Moment hierarchy for a compass–Heisenberg-type model on a four-coordinated hexagonal net, K = (−1, −1), J = −0.2

Spins 1/2 with Pauli matrices σ = (X, Y, Z) sit on an infinite four-coordinated hexagonal net. Its 3D cell has six sites (A1 to A6), and A2(0,0,1) is A2 shifted by (0,0,1) cells. Each cell's twelve bonds form two symmetry classes:
class 1, K₁ = −1: x-bonds A1–A2(0,0,1), A3–A4(0,0,1), A5–A6(0,0,−1); y-bonds A1–A2, A3–A4, A5–A6 (making chains)
class 2, K₂ = −1: z-bonds A1–A4(−1,−1,1), A1–A5, A2–A3, A2–A6(0,−1,−1), A3–A5(1,0,1), A4–A6 (making chains)
H = Σ K σᵞᵢσᵞⱼ + J Σ σᵢ·σⱼ counts each bond once, with J = −0.2. Here γ is the bond's own axis. Bound the ground-state energy per site, e.

Bounds and proved ranges are rounded outwards (lower ends down, upper ends up). Gaps and percentages come from the printed numbers.

Let k₁, k₂ be the means of ⟨σᵞσᵞ⟩ over each class and c₁, c₂ those of ⟨σ·σ⟩ over each class. Then e = −k₁ − k₂ − 0.2 c₁ − 0.2 c₂. A symmetry that permutes the bonds' axes permutes X, Y and Z with them, by a rotation that includes time reversal if the permutation is odd. One bond is diagonal in Bell states, with levels 1.6, 0.8, −1.2, −1.2. Term by term, e ≥ −2 × 1.2 = −2.4000.

Any state bounds e from above. These repeat a unit along the given cell vectors, perhaps with commuting or disjoint gates on top, so that interval arithmetic can evaluate them on the infinite lattice.
optimized unit | repeated by | e ≤
six unentangled spins | (1,0,0) (0,1,0) (0,0,1) | −1.4 + 10⁻⁶
six spins with 12 commuting gates exp(−iθSᶻSᶻ), one a bond, in local axes | (1,0,0) (0,1,0) (0,0,1) | −1.4942
one 16-site and one 2-site cluster | (1,0,0) (0,1,0) (0,0,3) | −1.4690
two 12-site clusters joined by five 4-site and two 2-site gates | (1,2,0) (1,0,0) (0,0,2) | −1.4877

The matrix ⟨P†Q⟩ over any list of operators is positive semidefinite in every state. A ground state averaged over symmetries keeps its energy, so entries can be equated under translations and 12 point operations, and many vanish or coincide by spin symmetries and time reversal. Optimizing over the remaining entries, or moments, is a semidefinite program, whose dual certificate is verified in interval arithmetic. The list is centred on A1, with 1 included, and reach is the sum of an operator's sites' distances from the centre, in bonds. For example, with A1, A2(0,0,1), A2, A5 as sites 0 to 3, the matrix's real part includes
P \ Q | X₀ | X₁ | X₂ | iZ₀Y₂ | iZ₀Y₃
X₀ | 1 | k₁ | ⟨X₀X₂⟩ | k₁ | ⟨Y₀Y₃⟩
X₁ | k₁ | 1 | ⟨X₁X₂⟩ | 0 | 0
X₂ | ⟨X₀X₂⟩ | ⟨X₁X₂⟩ | 1 | −⟨Z₀Z₂⟩ | 0
iZ₀Y₂ | k₁ | 0 | −⟨Z₀Z₂⟩ | 1 | ⟨Y₂Y₃⟩
iZ₀Y₃ | ⟨Y₀Y₃⟩ | 0 | 0 | ⟨Y₂Y₃⟩ | 1

rung | operators added (how many) | moments | e ≥ | relative gap to −1.4942 | uncertified k₁, k₂, c₁, c₂ | seconds
1 | X, Y, Z to reach 1 (15); H's own bond strings to reach 1 (12) | 16 | −1.5966 | 6.9% | 0.37, 0.85, 0.95, 0.94 | <0.1
2 | X, Y, Z to reach 2 (51) | 96 | −1.5966 | 6.9% | 0.37, 0.85, 0.95, 0.94 | <0.1
3 | other Pauli strings on bonds to reach 1 (24) | 96 | −1.5364 | 2.8% | 0.27, 0.89, 0.93, 0.93 | <0.1
4 | products of spins two steps apart to reach 2 (162) | 745 | −1.5242 | 2.0% | 0.26, 0.90, 0.93, 0.92 | 0.5
5 | three-spin products to reach 2 (162) | 745 | −1.5127 | 1.2% | 0.25, 0.89, 0.93, 0.92 | 0.4
6 | H's own bond strings to reach 3 (48); other Pauli strings on bonds to reach 3 (96); three-spin products to reach 3 (486) | 2731 | −1.5018 | 0.51% | 0.21, 0.91, 0.95, 0.93 | 7
Three-spin products live on connected triples.

Starting from rung 5's −1.5127, each group of operators is either dropped or extended by one shell, and the extensions' gains were used to choose rung 6:
operators | e ≥ if dropped | next reach (how many) | moments | e ≥ if extended
X, Y, Z | −1.5127 | 3 (135) | 2725 | −1.5098
H's own bond strings | −1.5127 | 3 (48) | 1624 | −1.5096
other Pauli strings on bonds | −1.5127 | 3 (96) | 1900 | −1.5064
products of spins two steps apart | −1.5284 | not run | – | –
three-spin products | −1.5242 | 3 (486) | 2731 | −1.5019
Dropping products of spins two steps apart costs most, 0.0157 or 85% of that rung's gap. Of the extensions that were run, that of three-spin products gains most, 0.0108 or 58% of that rung's gap. Adding other Pauli strings on bonds gained 0.0602 at first, but none of that is lost by dropping them now.

Rung 6 raises the −2.4000 found by hand to −1.5018, with a separate certificate that isn't printed. So −1.5018 ≤ e ≤ −1.4942, which is 0.0942 to 0.1018 below the unentangled state's −1.4. Diagonalizing 12 sites with periods (1,0,0) (0,1,0) (0,0,2) gives an uncertified −1.4982. Minimizing and maximizing a mean under rung 5 and e ≤ −1.4942 bounds it too.
symmetry-averaged mean | rung 6, uncertified | best trial state | proved range
k₁ | 0.212 | 0.185 | 0.142 to 0.359
k₂ | 0.913 | 0.930 | 0.792 to 0.963
c₁ | 0.950 | 0.965 | not run
c₂ | 0.931 | 0.930 | 0.810 to 0.979

At other values of J, rung 5 and a state with commuting gates, its repeating unit and angles chosen afresh for each row, give these bounds, beside the rung's uncertified means:
J | e ≥ | e ≤ | relative gap | k₁ | k₂ | c₁ | c₂
−0.8 | −2.6659 | −2.6563 | 0.36% | 0.14 | 0.96 | 0.98 | 0.98
−0.6 | −2.2759 | −2.2651 | 0.48% | 0.16 | 0.95 | 0.97 | 0.97
−0.4 | −1.8900 | −1.8770 | 0.69% | 0.19 | 0.93 | 0.96 | 0.95
0 | −1.1659 | −1.1211 | 4.0% | 0.35 | 0.81 | 0.35 | 0.81
0.2 | −1.0089 | −0.9541 | 5.7% | 0.30 | 0.84 | −0.10 | 0.78
0.6 | −1.0902 | −1.0099 | 8.0% | 0.27 | −0.15 | −0.36 | −1.25